Is there a gap in a qutrit chain with the moves 010 ↔ 100 and 111 ↔ 221?

Each site of an infinite chain has the states |0⟩, |1⟩, |2⟩, and H = Σhᵢ, where hᵢ acts on 3 consecutive sites as 3P₁ + P₂ + P₃, with orthogonal projectors on
P₁: |010⟩ − |100⟩
P₂: 3|111⟩ − |221⟩
P₃: the span of |101⟩, |102⟩
Bound Δ, the infimum of the positive spectrum over all finite defects and domain walls between zero-energy states.

All bounds are rounded outwards (lower ones down, upper ones up).

The moves conserve the count N(1) + N(2). Up to period 3, the repeating patterns on which no term acts are 0, 2, 02, 12, 002, 012, 022 and 112.

On 4 sites, h₁+h₂ splits the strings on which it acts into connected classes:
0010 0100 1000: [[3,−3,0], [−3,6,−3], [0,−3,3]]/2, eigenvalues 0, 3/2, 9/2
0101 1001 (and 2 more with this spectrum): [[5,−3], [−3,3]]/2, characteristic polynomial 2x² − 8x + 3, eigenvalues (4 − √10)/2, (4 + √10)/2
0111 0221 (and 3 more with this spectrum): [[9,−3], [−3,1]]/10, eigenvalues 0, 1
1011 (and 8 more with this spectrum): 1
1111 1221 2211: [[18,−3,−3], [−3,1,0], [−3,0,1]]/10, eigenvalues 0, 1/10, 19/10
2010 2100: [[3,−3], [−3,3]]/2, eigenvalues 0, 3

On 5 sites, h₁+h₂+h₃ has these lowest classes:
00101 01001 10001 (and 1 more with this spectrum): [[5,−3,0], [−3,6,−3], [0,−3,3]]/2, characteristic polynomial 4x³ − 28x² + 45x − 9, eigenvalues 0.233, 2.05, 4.72
01010 01100 10010 10100 11000: [[8,−3,−3,0,0], [−3,3,0,0,0], [−3,0,6,−3,0], [0,0,−3,8,−3], [0,0,0,−3,3]]/2, characteristic polynomial (x − 6)(4x² − 10x + 3)(4x² − 22x + 15), eigenvalues (5 − √13)/4, (11 − √61)/4, (5 + √13)/4, (11 + √61)/4, …
01011 10011 (and 7 more with this spectrum): [[5,−3], [−3,3]]/2, characteristic polynomial 2x² − 8x + 3, eigenvalues (4 − √10)/2, (4 + √10)/2
01111 01221 02211 (and 3 more with this spectrum): [[18,−3,−3], [−3,1,0], [−3,0,1]]/10, eigenvalues 0, 1/10, 19/10
11010 11100 22010 22100: [[25,−15,0,0], [−15,24,0,−3], [0,0,15,−15], [0,−3,−15,16]]/10, characteristic polynomial 40x⁴ − 320x³ + 760x² − 480x + 9, eigenvalues 0.0193, 0.962, 3.04, 3.98
11111 11221 12211 22111 22221: [[27,−3,−3,−3,0], [−3,1,0,0,0], [−3,0,1,0,0], [−3,0,0,10,−3], [0,0,0,−3,1]]/10, characteristic polynomial x(10x − 1)(1000x³ − 3900x² + 3090x − 109), eigenvalues 0, 0.0370, 1/10, 1.05, 2.82

Lower bounds. Let εₘ be the least nonzero level of m consecutive terms with open ends. Terms more than 2 apart commute, so their products are ≥ 0, and ‖h‖ ≤ 3. Squaring the block and adding its translates, as Knabe did, then gives Δ ≥ (mεₘ − 2² × 3)/(m − 2), which no length below makes positive. A semidefinite program also looks for a γ for which H² − γH splits into positive m-term pieces and positive distant products, so Δ ≥ γ.
m | largest matrix | εₘ ≥ | in the class of | unknowns in the program | γ | seconds
3 | 5 | 0.0193 | 11010 | 29 | fails (≈ −1.1) | 0.07
4 | 9 | 0.00916 | 111111 | 151 | fails (≈ −0.37) | 0.2
5 | 21 | 0.00715 | 1111111 | – | not run | 0.1
6 | 40 | 0.00468 | 11111111 | – | not run | 0.4

Upper bounds. H maps a finite defect in such patterns only to other shapes and positions of it, and any positive level among these is at least Δ (z is the Bloch phase per step, tried at ±1). A search of hundreds of defects for low levels gave these examples:
- …000 111 222… and …000 221 222… form a closed class, which stays in place. On it 10H = [[9,−3], [−3,1]]. Here there is 1 zero mode, and the next level is 1.
- …000 2010 222… and …000 2100 222… form a closed class, which stays in place. On it 2H = [[5,−3], [−3,3]]. Here the lowest level is (4 − √10)/2 ≤ 0.4189.
- …000 1 000… only hops, in steps of 1. On it 2H = 6 − 3z − 3z⁻¹. Its rank is 0 at z = 1 but 1 at z = −1. So a band rises continuously from zero, as about 1.5 times the squared change in wave number.

Hence Δ = 0, and no block of any length could give a positive bound.